Ising model on the half-garnet lattice, with J₁, J₂, J₃ and J₄

The infinite half-garnet lattice has sites (3,0,−2), (2,1,0), (−2,3,0), (0,2,1), (1,0,2), (0,−2,3), repeated with periods (4,4,4), (4,−4,4) and (−4,4,4), with metric R² = x² + y² + z². Each site has a spin σ = ±1, and H = Σ J σᵢσⱼ, counting each pair once, with couplings labelled by symmetry class.

class | R² | example | pairs per site
1 | 6 | (2,1,0) to (0,2,1) | 2
2 | 20 | (2,1,0) to (−2,3,0) | 2
3 | 22 | (−2,3,0) to (1,0,2) | 2
4 | 38 | (6,3,0) to (1,0,2) | 4

Bound the ground-state energy per site, E₀, for (J₁, J₂, J₃, J₄) = (8, −1, −1, −1), (6, 4, 5, 3), (3, 3, 1, 1) and (12, 3, 7, 2).

With spatial averages C = ⟨σᵢσⱼ⟩, the energy per site is E = 2J₁C₁ + 2J₂C₂ + 2J₃C₃ + 4J₄C₄. An inequality that holds in every state of a small cluster can be averaged over all the cluster's symmetry images. That makes it a linear constraint on these moments in any configuration, periodic or not. Below, a, b, c, … are the values on a cluster's sites, in order, and brackets give the classes of their pairs. Each step adds a constraint that the last optimum violates, and minimizes E again. The steps were picked from a wider search, with the final certificate known.

For (8, −1, −1, −1), E = 16C₁ − 2C₂ − 2C₃ − 4C₄. Term by term, E ≥ −24 at the moments (C₁, C₂, C₃, C₄) = (−1, 1, 1, 1).
On the equilateral triangle a (2,1,0), b (0,2,1), c (1,0,2) [all pairs in class 1], ⟨(a+b+c)²⟩ = 3 + 6C₁ ≥ 1, as the sum is odd, so L₁ = 1 + 3C₁ ≥ 0. It was −2 at the last optimum; now linear programming gives E ≥ −40/3 at (−1/3, 1, 1, 1).
On the triangle a (2,1,0), b (6,3,0), c (1,0,2) [ac in class 1; ab in 2; bc in 4], (a−b+c)² ≥ 1 gives L₂ = 1 + C₁ − C₂ − C₄ ≥ 0. It was −4/3; now E ≥ −32/3 at (−1/3, −1/3, 1, 1).
On (3,0,−2), (−2,3,0), (0,2,1) [bc in 1; ac in 3; ab in 4], (b+c−a)² ≥ 1 gives L₃ = 1 + C₁ − C₃ − C₄ ≥ 0. It was −4/3; now E ≥ −8 at (−1/3, 1, 1, −1/3).
The certificate is E + 8 = 4L₁ + 2L₂ + 2L₃, in which no term is negative. From above, a search of periodic cells suggests σ = −1 only where x ≡ 1, 3, 6 mod 8 (12-site cell). Per cell 16 of 24, 8 of 24, 8 of 24 and 16 of 48 pairs are antiparallel, and the moments are (−1/3, 1/3, 1/3, 1/3), so E₀ = −8.
Relative to the ordering energy (a uniformly random configuration’s energy minus this one’s), 8, the gap went 200%, 67%, 33%, 0, and dropping one constraint reopens it to 100% (L₁), 33% (L₂) or 33% (L₃). The simpler choice of σ = −1 only where z ≡ 1 mod 2 (6-site cell) has moments (−1/3, 1, −1/3, −1/3), so the certificate's nonzero term is L₃ = 4/3, and it lies 2·(4/3) = 8/3 above the lower bound.

For (6, 4, 5, 3), E = 12C₁ + 8C₂ + 10C₃ + 12C₄. With L₁ to L₃, E ≥ −34 at (−1/3, −1, −1, −1).
On the sites of L₃, (a+b+c)² ≥ 1 gives L₄ = 1 + C₁ + C₃ + C₄ ≥ 0. It was −4/3; now E ≥ −62/3 at (−1/3, −1, 1/3, −1).
On (2,1,0), (−2,3,0), (0,2,1) [ac, bc in 1; ab in 2], (a+b+c)² ≥ 1 gives L₅ = 1 + 2C₁ + C₂ ≥ 0. It was −2/3; now E ≥ −20 at (0, −1, 0, −1).
On (3,0,−2), (−2,3,0), (1,0,2) [ac in 2; bc in 3; ab in 4], (a+b+c)² ≥ 1 gives L₆ = 1 + C₂ + C₃ + C₄ ≥ 0. It was −1; now E ≥ −46/3 at (−1/3, −1/3, 1/3, −1).
On (3,0,−2), (−2,3,0), (0,−2,3) [all pairs in class 4], (a+b+c)² ≥ 1 gives L₇ = 1 + 3C₄ ≥ 0. It was −2; now E ≥ −14 at (−1/3, −1/3, −1/3, −1/3).
On a (3,0,−2), b (2,1,0), c (−2,3,0), d (0,2,1), e (0,−2,3) [ab, bd, cd in 1; bc, de in 2; ad, be in 3; ac, ae, ce in 4], ⟨(a+b+c+d+e)²⟩ = 5 + 6C₁ + 4C₂ + 4C₃ + 6C₄ ≥ 1, so L₈ = 2 + 3C₁ + 2C₂ + 2C₃ + 3C₄ ≥ 0. It was −4/3; now E ≥ −10 at (−1/3, −1/3, −1, 5/9).
On (3,0,−2), (2,1,0), (0,2,1) [ab, bc in 1; ac in 3], (a+b+c)² ≥ 1 gives L₉ = 1 + 2C₁ + C₃ ≥ 0. It was −2/3, but (0, 0, −1, 0) still reaches −10.
On a (0,2,1), b (−3,4,−2), c (−6,1,0), d (−4,−2,−3), e (−2,−5,0), f (1,−8,2), g (4,−6,−1), k (6,−3,−4), l (3,0,−2) [ab, bc, cd, de, ef, fg, gk, kl, la in class 3], one of a ≠ b, b ≠ c, c ≠ d, d ≠ e, e ≠ f, f ≠ g, g ≠ k, k ≠ l, l ≠ a must fail. Their failure rates obey 9(1 + C₃)/2 ≥ 1, or L₁₀ = 7 + 9C₃ ≥ 0. It was −2; now E ≥ −86/9 at (−1/9, −5/9, −7/9, 1/3).
The certificate is E + 86/9 = 4L₈ + (2/9)L₁₀. Take σ = −1 only where z ≡ 0, 1, 5 mod 6 (18-site cell). Per cell 16 of 36, 16 of 36, 32 of 36 and 48 of 72 pairs are antiparallel, and the moments are (1/9, 1/9, −7/9, −1/3), so E₀ = −86/9.
Relative to the ordering energy, 86/9, the gap went 256%, 116%, 109%, 60%, 47%, 4.7%, 4.7%, 0, and dropping one constraint reopens it to 47% (L₈) or 4.7% (L₁₀). The simpler choice of σ = −1 only where z ≡ 1, 2 mod 4 (6-site cell) has moments (−1/3, 1/3, −1/3, −1/3), so the certificate's nonzero term is L₁₀ = 4, and it lies (2/9)·4 = 8/9 above the lower bound.

For (3, 3, 1, 1), E = 6C₁ + 6C₂ + 2C₃ + 4C₄. With L₁ to L₁₀, E ≥ −19/3 at (0, −1, 1/2, −1/3).
On the sites of L₂, (a+b+c)² ≥ 1 gives L₁₁ = 1 + C₁ + C₂ + C₄ ≥ 0. It was −1/3; now E ≥ −6 at (0, −1, 0, 0).
The certificate is E + 6 = L₅ + L₈ + L₁₁ + 2(1 + C₂). Take σ = −1 only where x + y − z ≡ 3 mod 4 (6-site cell). Per cell 6 of 12, 12 of 12, 6 of 12 and 12 of 24 pairs are antiparallel, which matches the optimum, so E₀ = −6.
Relative to the ordering energy, 6, the gap went 5.6%, 0, and dropping one constraint reopens it to 11% (L₅) or 5.6% (L₁₁). Dropping just L₈ costs nothing. For general couplings the multipliers are J₁ − 2J₄ on L₅, J₃ on L₈, 4J₄ − 3J₃ on L₁₁ and 2J₂ + J₃ − J₁ − 2J₄ on (1 + C₂). Varying J₃ alone, the proof holds for 0 ≤ J₃ ≤ 4/3.

For (12, 3, 7, 2), E = 24C₁ + 6C₂ + 14C₃ + 8C₄. With L₁ to L₁₁, E ≥ −100/7 at (−1/7, −5/7, −5/7, 3/7).
On a (3,0,−2), b (4,2,−1), c (2,1,0), d (0,2,1), e (1,0,2) [ab, ac, bc, cd, ce, de in 1; ae, bd in 2; ad, be in 3], ⟨(a+b+c+d+e)²⟩ = 5 + 12C₁ + 4C₂ + 4C₃ ≥ 1, so L₁₂ = 1 + 3C₁ + C₂ + C₃ ≥ 0. It was −6/7; now E ≥ −124/9 at (−1/9, 1/9, −7/9, −1/9).
On a cluster of 18 sites, optimized weights (not listed), checked on all 2¹⁸ states, give L₁₃ = 44 + 85C₁ + 27C₂ + 47C₃ + 21C₄ ≥ 0. It was −4/3; now E ≥ −68/5 at (−1/5, 1/5, −3/5, −1/5).
The certificate is E + 68/5 = (26/5)L₄ + (2/15)L₉ + (12/5)L₁₂ + (2/15)L₁₃. Take σ = −1 only where z ≡ 1, 2 mod 4 (6-site cell). Per cell 8 of 12, 4 of 12, 8 of 12 and 16 of 24 pairs are antiparallel, and the moments are (−1/3, 1/3, −1/3, −1/3), so −68/5 ≤ E₀ ≤ −40/3. The gap, (2/15)·2 = 4/15, comes from L₁₃ = 2. The search did not close it.
Relative to the ordering energy, 40/3, the gap went 7.1%, 3.3%, 2.0%, and dropping one constraint widens it to 2.8% (L₄), 2.2% (L₉) or 3.3% (L₁₃). Dropping just L₁₂ costs nothing.

The searches whose results were kept took 0.9 s.